Quantum free energy of a well with a radial sextic term at T = 1/3

With ħ and Boltzmann's constant 1, H = (p_x² + p_y²)/2 + V on the whole plane, and V = −x² − y² + (1/4)(x² + y²)³. Bound F = −T ln Z, where Z = tr e^(−H/T).

Bounds are rounded outwards (lower ones down, upper ones up), and the gaps between them come from the printed numbers, unless stated otherwise.

Expanded, V = (1/4)x⁶ + (3/4)x⁴y² + (3/4)x²y⁴ + (1/4)y⁶ − x² − y².

Take a Gaussian state centred at 0 with covariances [1/3, 0; 0, 1/3] in position and [4/5, 0; 0, 4/5] in momentum. By Wick, ⟨x⁶⟩ = 5/9, ⟨x⁴y²⟩ = 1/9, ⟨x²y⁴⟩ = 1/9, ⟨y⁶⟩ = 5/9, ⟨x²⟩ = 1/3 and ⟨y²⟩ = 1/3, so ⟨H⟩ = 4/5 + 5/36 + 1/12 + 1/12 + 5/36 − 1/3 − 1/3 = 26/45. The covariances' product has eigenvalues (n + ½)² = 4/15, 4/15, and those Bose occupations give the entropy S = Σ[(n + 1)ln(n + 1) − n ln n] ≈ 0.1679. Any state has ⟨H⟩ − TS ≥ F (Gibbs–Bogoliubov), so F ≤ 0.5219.

Oscillator states |n,m⟩ of frequencies 3/2 and 3/2 have ⟨H⟩ = (5/27)n³ + (1/3)n²m + (1/3)nm² + (5/27)m³ + (4/9)n² + (2/3)nm + (4/9)m² + (85/108)n + (85/108)m + 19/36, whose lowest values are 0.528, 1.944, 1.944, 4.694, 5.361, 5.361. By Peierls's inequality their Boltzmann factors sum to at most Z, so all those with n, m ≤ 17 together give F ≤ 0.5184.

From below, V = (1/3)x² + (1/3)y² − 32/27 + P with P = ((1/4)x² + (1/4)y² + 2/3)(x² + y² − 4/3)² ≥ 0. Dropping P lowers every level, and leaves a harmonic well with floor −32/27 and ω² = 2/3, 2/3. The floor plus Σ T ln(2 sinh(ω/2T)), about −1.18519 + 0.37815 + 0.37815, gives F ≥ −0.4289.

Golden–Thompson, tr e^(A+B) ≤ tr e^A e^B, puts F above its classical value: Z ≤ (T/2π) ∫e^(−V/T). The first factor is 0.05305, and interval arithmetic puts the integral at most 35.135, so F ≥ −0.2076.

Jensen's inequality for paths about their centroid (Feynman–Hibbs) smears V with variance 1/(12T) = 1/4 into (1/4)x⁶ + (3/4)x⁴y² + (3/4)x²y⁴ + (1/4)y⁶ + (9/8)x⁴ + (9/4)x²y² + (9/8)y⁴ + (1/8)x² + (1/8)y² − 5/16. The same formula then bounds Z from below, with an integral of at least 3.288, so F ≤ 0.5821.

Another split, picked for its gap in a larger basis, is V = (59/16)x² + (59/16)y² − 125/16 + P with P = ((1/4)x² + (1/4)y² + 5/4)(x² + y² − 5/2)². Now keep P, and let Π project on the harmonic well's states of few quanta. The levels of ΠHΠ bound F from above. Replacing P by the smaller PΠ(ΠPΠ)⁻¹ΠP (Bazley–Fox) bounds it from below, and changes only finitely many harmonic levels, so the rest sum exactly. Gaps are relative to the estimated mean energy above V's minimum, Δ ≈ 1.21.
quanta | states | F ≥ | F ≤ | gap/Δ | time
1 | 3 | −0.671 | 1.048 | 142% | <0.01 s
2 | 6 | 0.277 | 0.422 | 12% | <0.01 s
4 | 15 | 0.336 | 0.369 | 2.7% | <0.01 s
6 | 28 | 0.3471 | 0.3528 | 0.47% | <0.01 s
8 | 45 | 0.3477 | 0.3498 | 0.17% | 0.01 s
12 | 91 | 0.34824 | 0.34839 | 0.012% | 0.03 s
16 | 153 | 0.3482717 | 0.3482796 | 0.00065% | 0.08 s
22 | 276 | 0.3482732 | 0.3482739 | 5.8×10⁻⁵% | 0.3 s
With 28 states the first levels lie in [0.368, 0.372], [1.50, 1.56], [1.50, 1.56], [3.10, 3.15], [3.10, 3.15], [3.83, 3.89]. With the first split, 45 states would leave an unrounded gap of 11% of Δ. That split's harmonic bound beats the first row's lower bound.

These are the bounds on F over a range of temperatures, with each simple method's parameters chosen anew.
T | harmonic: F ≥ | classical: F ≥ | 276 states | Gaussian: F ≤ | Peierls: F ≤ | Hibbs: F ≤
2/3 | −0.748 | −0.304 | [0.146, 0.147] | 0.397 | 0.363 | 0.243
1/3 | −0.429 | −0.208 | [0.348, 0.349] | 0.522 | 0.519 | 0.583
1/6 | −0.372 | −0.317 | [0.368, 0.369] | 0.528 | 0.528 | 1.431
1/12 | −0.368 | −0.456 | [0.369, 0.370] | 0.528 | 0.528 | 10.709